A lower bound from overlapping impurity models for a C₁₂H₁₂ dianion with one square in the Hubbard model

The neutral parent is C₁₂H₁₂, with the SMILES C=CC(=C)C=CC(=C)C1=CC=C1. Its 12 carbons, numbered in that order, have one π orbital each, and the 12 bonds are 1–2–3–4, 5–6–7–8, 9–10–11–12, 3–5, 7–9 and 9–12. The Hamiltonian is H = −t Σ hᵢⱼ + U Σ nᵢ↑nᵢ↓, where hᵢⱼ = Σσ (c†ᵢσ cⱼσ + h.c.) hops along a bond. Here t = 1 and U = 1.5, so energies are in units of t.

We bound E₀, the lowest energy of this finite lattice model with 14 π electrons, by writing H as small impurity models plus free electrons.

Bounds are rounded outwards (lower ones down, upper ones up, after a tiny safety margin that can shift even round values). Gaps and their percentages come from the printed numbers.

The Hückel levels are ±2.270, ±1.943, ±1.468, ±0.848, ±0.446 and 0 (twice), so 14 free electrons close a shell below a gap of 0.446. The best determinant found, which breaks spin symmetry with |n↑ − n↓| up to 0.22, gives −7.651 and a Lanczos vector of spin 0 over 627,264 determinants gives E₀ ≤ −8.142. The difference, 0.491, serves as the correlation energy.

Let P be the spin-summed density matrix of free electrons at a temperature τ. For τ = 0.1, the best of seven tried for single atoms, the chemical potential is 0.26 and the occupations, each rounded from its full value, are over 1.99 (×5), 1.86 (×2), 0.27, 0.01 and under 0.01 (×3). In P, atom i is tied to just one other orbital, its bath fᵢ ∝ Σ Pᵢⱼcⱼ over j ≠ i. Since 1.5n↑n↓ = 0.75(n − 1)² + 0.75(n − 1), we take from H, for each atom, the two-orbital piece 0.75(nᵢ − 1)² − vΣσ(c†ᵢσfᵢσ + h.c.) + a(nᵢ − 1) + b(Σσ f†ᵢσfᵢσ − 1), with fᵢ normalized. What remains has no interaction, and the lowest energies of all the parts add up to a lower bound, although the fᵢ overlap. A piece's lowest energy is taken over all electron numbers. Below, fᵢ is row i of 100P, rounded and without its smallest entries, for the first of the equivalent atoms; v, a and b are tuned; and the slack is the piece's mean in the symmetry-averaged trial state less its bound.

atoms | fᵢ ∝ | v | a | b | energy ≥ | slack
1 | 90c₂ − 34c₄ − 14c₅ + 4c₆ + 4c₇ − 3c₈ | 0.28 | −0.36 | −0.19 | −0.3052 | 0.034
2 | 90c₁ + 42c₃ − 9c₆ + 4c₈ | 0.49 | −0.48 | −0.38 | −0.6766 | 0.021
3 | 76c₄ + 46c₅ + 42c₂ − 7c₇ − 3c₆ | 0.52 | −0.61 | −0.43 | −0.7380 | 0.043
4 | 76c₃ − 34c₁ − 30c₆ + 15c₈ + 8c₉ − 7c₁₁ − 5c₅ | 0.11 | −0.38 | −0.04 | −0.0712 | 0.108
5 | 78c₆ + 46c₃ − 26c₈ − 15c₉ − 14c₁ + 11c₁₁ − 5c₄ | 0.34 | −0.51 | −0.24 | −0.4182 | 0.048
6 | 78c₅ + 44c₇ − 30c₄ − 9c₂ − 5c₁₀ − 5c₁₂ + 4c₁ − 4c₈ − 3c₃ | 0.27 | −0.45 | −0.18 | −0.3013 | 0.075
7 | 71c₈ + 49c₉ + 44c₆ − 21c₁₁ − 7c₃ + 4c₁ | 0.7 | −0.86 | −0.59 | −1.0901 | 0.024
8 | 71c₇ − 27c₉ + 27c₁₁ − 26c₅ + 15c₄ − 11c₁₀ − 11c₁₂ + 4c₂ − 4c₆ − 3c₁ | 0.09 | −0.41 | 0 | −0.0545 | 0.086
9 | 49c₇ + 44c₁₀ + 44c₁₂ − 29c₁₁ − 27c₈ − 15c₅ + 8c₄ | 0.3 | −0.25 | 0.37 | −0.4329 | 0.061
10, 12 | 54c₁₁ + 44c₉ − 43c₁₂ − 11c₈ − 5c₆ | 0.28 | −0.35 | 0.39 | −0.4409 | 0.041
11 | 54c₁₀ + 54c₁₂ − 29c₉ + 27c₈ − 21c₇ + 11c₅ − 7c₄ | 0.17 | −0.43 | 0.07 | −0.1762 | 0.067

The 12 pieces add up to at least −5.146. H's one-body matrix less theirs has eigenvalues e = −1.502, −0.343, 0.179, 0.529, 0.536, 0.538, 0.540, 0.545, 0.697, 0.860, 1.642 and 2.048, and the remainder is Σ e(n − 1) over those orbitals, plus (U/2)(14 − 12) = 1.5. With 14 electrons Σ e(n − 1) is at least −5.316, so E₀ ≥ 1.5 − 5.316 − 5.146 = −8.962. The 12 pieces' slacks add up to 0.649, which is 79% of the 0.82 between this and the upper bound. The pieces take so much hopping that the gap at the Fermi level shrinks from 0.446 to almost nothing in the remainder.

With P unrounded, τ sets how far the baths reach. A piece can also be a bond with its baths (orthogonalized to it and each other), any one-body terms and tuned shares of U. Each bound is found and verified in about 0.3 s for atoms and 0.9 s for bonds, and gaps are shares of the correlation energy.

τ | neighbours' share of Σ Pᵢⱼ², i ≠ j | E₀ ≥ from 12 atoms | gap | E₀ ≥ from 12 bonds | gap
0.1 | 83% | −8.923 | 159% | −8.420 | 57%
0.2 | 88% | −8.980 | 171% | −8.447 | 62%
0.3 | 91% | −9.065 | 188% | −8.452 | 63%
0.5 | 95% | −9.198 | 215% | −8.453 | 63%
0.7 | 97% | −9.271 | 230% | −8.448 | 62%
1 | 99% | −9.331 | 242% | −8.458 | 64%
2 | 99.7% | −9.373 | 251% | −8.492 | 71%

At τ = 0.1, the 15 connected triples with their baths (up to six orbitals, 36 s) give E₀ ≥ −8.212, a gap of 14%. Without baths, the bounds and gaps are −10.950 (572%) for atoms, −9.853 (348%) for bonds, −9.190 (213%) for triples and −8.515 (76%) for connected sets of four. At best, −8.212 ≤ E₀ ≤ −8.142. At other U, the best of those temperatures give:

U | best determinant | E₀ ≤ | τ | E₀ ≥ from atoms | gap | τ | E₀ ≥ from bonds | gap
0.5 | −11.847 | −11.902 | 0.1 | −12.032 | 236% | 0.1 | −11.940 | 69%
1 | −9.747 | −9.968 | 0.1 | −10.369 | 181% | 0.1 | −10.091 | 56%
2 | −5.694 | −6.416 | 0.2 | −7.617 | 166% | 1 | −6.865 | 62%
4 | 0.955 | −0.430 | 1 | −2.756 | 168% | 1 | −1.267 | 60%
8 | 10.988 | 9.373 | 2 | 6.233 | 194% | 1 | 8.176 | 74%